Ground-space overlaps and the gap of a qubit chain with a matrix-product ground state

On an infinite chain with the states |0⟩, |1⟩, Ω has amplitudes ⋯A(s₁)A(s₂)⋯, where
A(0) = [[1,−1], [−1,−2]]
A(1) = [[2,−1], [1,1]]
In H = Σhᵢ, each h projects 3 adjacent sites on the kernel of their density matrix in Ω. Bound the bulk gap Δ.

All bounds are rounded outwards (lower ones down, upper ones up). Percentages come from the printed bounds.

The entries of A(s₁)A(s₂)A(s₃) give the 3-site states that occur in Ω:
(1,1): |000⟩ + 5|001⟩ + 3|010⟩ + 3|100⟩ + 6|101⟩ + 6|110⟩ + 3|111⟩
(1,2): −4|000⟩ − |001⟩ + 3|010⟩ − 3|011⟩ − 3|100⟩ − 3|101⟩ + 3|110⟩ − 6|111⟩
(2,1): −4|000⟩ + 7|001⟩ − 3|010⟩ − 9|011⟩ + 3|100⟩ − 3|101⟩ + 3|110⟩ + 6|111⟩
(2,2): −11|000⟩ + 4|001⟩ + 6|010⟩ + 3|011⟩ + 6|100⟩ − 3|101⟩ − 3|110⟩ − 3|111⟩
They span 4 of 8 dimensions. Products of length 2 span all 2×2 matrices and 3 sites have exactly 4 zero-energy states. So on any longer stretch those differ only by their end indices, and Ω is the infinite chain's only one.

Lower bounds. Let εₘ be the least nonzero level of m consecutive terms with open ends. Terms more than 2 apart commute, so their products are ≥ 0, and ‖h‖ ≤ 1. Squaring the block and adding its translates, as Knabe did, then gives Δ ≥ (mεₘ − 2²)/(m − 2), which no length below makes positive. A semidefinite program also finds a γ for which H² − γH splits into positive m-term pieces and positive distant products, so Δ ≥ γ.
m | largest matrix | εₘ ≥ | unknowns in the program | γ | seconds
3 | 32 | 0.4207 | 78 | 0.256 | 0.02
4 | 64 | 0.3572 | 406 | 0.2672 | 0.08
5 | 128 | 0.3263 | 1830 | 0.2706 | 2
6 | 256 | 0.3096 | – | not run | 0.03
7 | 512 | 0.2999 | – | not run | 0.2
8 | 1024 | 0.2937 | – | not run | 1

The transfer map E(X) = ΣA(s)XA(s)ᵀ is [[5,−3,−3,2], [1,0,0,1], [1,0,0,1], [2,3,3,5]] on X₁₁,X₁₂,X₂₁,X₂₂. From x²(x − 3)(x − 7) = 0 its top eigenvalue is λ = 7, with left eigenvector L = diag(1, 1) and right R = [[2,1], [1,5]]. The next in modulus is 3, so the correlation length is 1.18.

Inner products of n-site ground states are entries of Eⁿ:
E²: [[23,−9,−9,14], [7,0,0,7], [7,0,0,7], [26,9,9,35]]
E³: [[125,−27,−27,98], [49,0,0,49], [49,0,0,49], [218,27,27,245]]
E⁴: [[767,−81,−81,686], [343,0,0,343], [343,0,0,343], [1634,81,81,1715]]
E⁵: [[5045,−243,−243,4802], [2401,0,0,2401], [2401,0,0,2401], [11762,243,243,12005]]
They fix δ = ‖G_XY G_YZ − G_XYZ‖, where G projects on the zero-energy states of adjacent stretches X, Y, Z. Following Fannes, Nachtergaele and Werner, cover the chain by blocks XY of m terms, s = |X| = |Z| sites apart. Each is at least εₘ(1 − G), and those projectors add up to an operator with gap at least 1 − 2δ. Averaging over the s placements gives Δ ≥ (s/m)εₘ(1 − 2δ):
3+2+3 sites: δ ≤ 0.453, Δ ≥ (3/3)·0.4207·0.094 ≥ 0.0395
3+3+3 sites: δ ≤ 0.2, Δ ≥ (3/4)·0.3572·0.6 ≥ 0.160
4+3+4 sites: δ ≤ 0.192, Δ ≥ (4/5)·0.3263·0.616 ≥ 0.160
4+4+4 sites: δ ≤ 0.0825, Δ ≥ (4/6)·0.3096·0.835 ≥ 0.172
5+4+5 sites: δ ≤ 0.0804, Δ ≥ (5/7)·0.2999·0.8392 ≥ 0.179
5+5+5 sites: δ ≤ 0.0345, Δ ≥ (5/8)·0.2937·0.931 ≥ 0.170
Nachtergaele's martingale method instead sorts an excitation by the leftmost site Z at which it leaves the ground space. If YZ has n sites and m terms, X is infinite and δ√n < 1, then Δ ≥ εₘ(1 − δ√n)²/m:
∞+4+1 sites: δ ≤ 0.0846, δ√5 ≤ 0.19, Δ ≥ 0.4207·0.81²/3 ≥ 0.0920
∞+5+1 sites: δ ≤ 0.0368, δ√6 ≤ 0.091, Δ ≥ 0.3572·0.909²/4 ≥ 0.0737
∞+6+1 sites: δ ≤ 0.0159, δ√7 ≤ 0.043, Δ ≥ 0.3263·0.957²/5 ≥ 0.0597
∞+7+1 sites: δ ≤ 0.00681, δ√8 ≤ 0.02, Δ ≥ 0.3096·0.98²/6 ≥ 0.0495
∞+8+1 sites: δ ≤ 0.00293, δ√9 ≤ 0.009, Δ ≥ 0.2999·0.991²/7 ≥ 0.0420
∞+9+1 sites: δ ≤ 0.00126, δ√10 ≤ 0.004, Δ ≥ 0.2937·0.996²/8 ≥ 0.0364

One site has density matrix [[31,−9], [−9,18]]/49. A single mode Σₓe^(ikx)(Oₓ − ⟨O⟩)Ω is orthogonal to Ω, so Δ is at most its energy f/S, where f and S are the Fourier sums over all x of ⟨O₀†HOₓ⟩ and of the connected Cₓ = ⟨O₀†Oₓ⟩. Cₓ and S come from unrounded values. Leaving out each O that repeats a bound:
O | ⟨O⟩ | C₀, C₁, C₂ | f | k | S | Δ ≤
|0⟩⟨0| | 31/49 | 558/2401, 117/2401, 81/2401 | 0.393 + 0.0580 cos k + 0.0218 cos 2k | 0 | 0.448 | 1.06
|0⟩⟨1| | −9/49 | 801/2401, 108/2401, 36/2401 | 0.590 − 0.0249 cos k − 0.00156 cos 2k | 0 | 0.476 | 1.19
|1⟩⟨0| | −9/49 | 0.599, 108/2401, 36/2401 | 1.15 + 0.0186 cos k + 0.00109 cos 2k | 0 | 0.741 | 1.58
Optimizing a plane wave of one tensor that replaces the A's on 1, 2, 3, 4, 5, 6 sites (4, 8, 16, 32, 64, 128 parameters, 0.06 s) gives Δ ≤ 0.2731, 0.2727, 0.2726, 0.2726, 0.2726, 0.2726 at k = 0.

So 0.2706 ≤ Δ ≤ 0.2726, a width of 0.73% of the upper bound. Overlapping blocks reach 66% of the upper bound, and the martingale method 34%.